The low levels of Li₂H₅¹⁰⁺ as a piece of the honeycomb lattice

Nuclei 1–7, of charges 1, 3, 3, 1, 1, 1, 1, are fixed in the xy plane at (0,0), (0,2), (0,4), (0,6), (1,1), (1,3) and (1,5), with x in units of 0.3 and y in units of 0.3√3. An electron in ℝ³, at distances r₁, …, r₇ from them, has H = −½Δ − 1/r₁ − 3/r₂ − 3/r₃ − 1/r₄ − 1/r₅ − 1/r₆ − 1/r₇ in atomic units. Which levels lie below −5.12, and in what order?

Bounds are rounded outwards (lower ones down, upper ones up). Gaps come from the printed bounds.

The point group C₂v makes the sites within {1,4}, {2,3} and {5,7} equivalent. Its 4 symmetry sectors are named here by a function that belongs to each, about the centroid, (s) being the invariant one. The second level of (s) is called 2(s). One s orbital on each of the 7 sites spans 4×(s) and 3×(y), and the 21 p orbitals span 7×(s), 7×(y), 4×(z) and 3×(yz).

The table gives the distances Rᵢⱼ and, from their unrounded values, the potential of the other charges Zⱼ and ⟨H⟩ (rounded up) in each nucleus's own 1s orbital.
site | to 1 | to 2 | to 3 | to 4 | to 5 | to 6 | to 7 | Σ Zⱼ/Rᵢⱼ | 1s energy
1 | 0 | 1.04 | 2.08 | 3.12 | 0.6 | 1.59 | 2.62 | 7.33 | −6.14
2 | 1.04 | 0 | 1.04 | 2.08 | 0.6 | 0.6 | 1.59 | 8.29 | −12.5
5 | 0.6 | 0.6 | 1.59 | 2.62 | 0 | 1.04 | 2.08 | 10.4 | −7.18
6 | 1.59 | 0.6 | 0.6 | 1.59 | 1.04 | 0 | 1.04 | 13.2 | −8.23

By Birman–Schwinger, the levels below −(3.2)²/2 are as many as the eigenvalues above 3.2 of Σ ZᵢPᵢₙ/n, where Zᵢ is site i's charge and Pᵢₙ projects on its shell n of Sturmians (hydrogen orbitals with exponent 3.2) in the inner product of −½Δ + 5.12. Past shell N, replacing 1/n by 0 can only lower that count, and by 1/(N+1) only raise it. The larger count is finite once 11/(N+1) < 3.2, from N = 3 on. Interval arithmetic gives these numbers of levels in each sector, and of states in all:
N | (s) | (y) | (z) | (yz) | states | time
2 | ≥1 | ≥1 | ≥0 | ≥0 | ≥2 | 8 ms
3 | 2–8 | 1–5 | 1–3 | 0–1 | 4–17 | 20 ms
4 | 3–5 | 1–3 | 1 | 0–1 | 5–10 | 30 ms
6 | 4 | 3 | 1 | 1 | 9 | 70 ms
So exactly 9 states, not counting spin, lie below −5.12.

Moving the exponent from 3.2 until a count changes encloses each level E.
level | N=4 (0.2 s) | N=8 (0.6 s) | N=11 (4.1 s) | functions | last gap/(−E)
1(s) | [−14.1, −12.1] | [−13.50, −13.28] | [−13.458, −13.374] | 1019 | 0.6%
2(s) | [−8.33, −6.69] | [−7.80, −7.62] | [−7.768, −7.730] | 1019 | 0.5%
3(s) | [−7.91, −6.04] | [−7.609, −7.527] | [−7.595, −7.571] | 1019 | 0.3%
4(s) | [−6.74, −4.96] | [−6.04, −5.80] | [−5.982, −5.892] | 1019 | 2%
1(y) | [−12.6, −9.8] | [−11.76, −11.40] | [−11.69, −11.55] | 983 | 1%
2(y) | [−7.54, −4.61] | [−6.66, −6.29] | [−6.59, −6.47] | 983 | 2%
3(y) | [−6.22, −4.35] | [−5.79, −5.67] | [−5.773, −5.746] | 983 | 0.5%
1(z) | [−7.54, −6.52] | [−7.350, −7.301] | [−7.343, −7.332] | 785 | 0.2%
1(yz) | [−6.05, −4.35] | [−5.675, −5.579] | [−5.662, −5.640] | 755 | 0.4%
Of 27 pairs of levels in different sectors, these columns order 13, 26 and 27. N = 11 proves 1(s) < 1(y) < 2(s) < 3(s) < 1(z) < 2(y) < 4(s) < 3(y) < 1(yz).

The first excitation, to 1(y), costs between 1.68 and 1.91.

With all lengths times 0.5, N = 11 gives 1(s) in [−20.865, −20.831], 1(y) in [−15.014, −14.966], 2(s) in [−10.2552, −10.2477], 3(s) in [−9.412, −9.385], 1(z) in [−10.0626, −10.0578], 2(y) in [−6.876, −6.809], 4(s) in [−7.367, −7.338], 3(y) in [−6.655, −6.643] and 1(yz) in [−6.5665, −6.5590]. So on the way 3(s) crosses 1(z) and 2(y) crosses 4(s).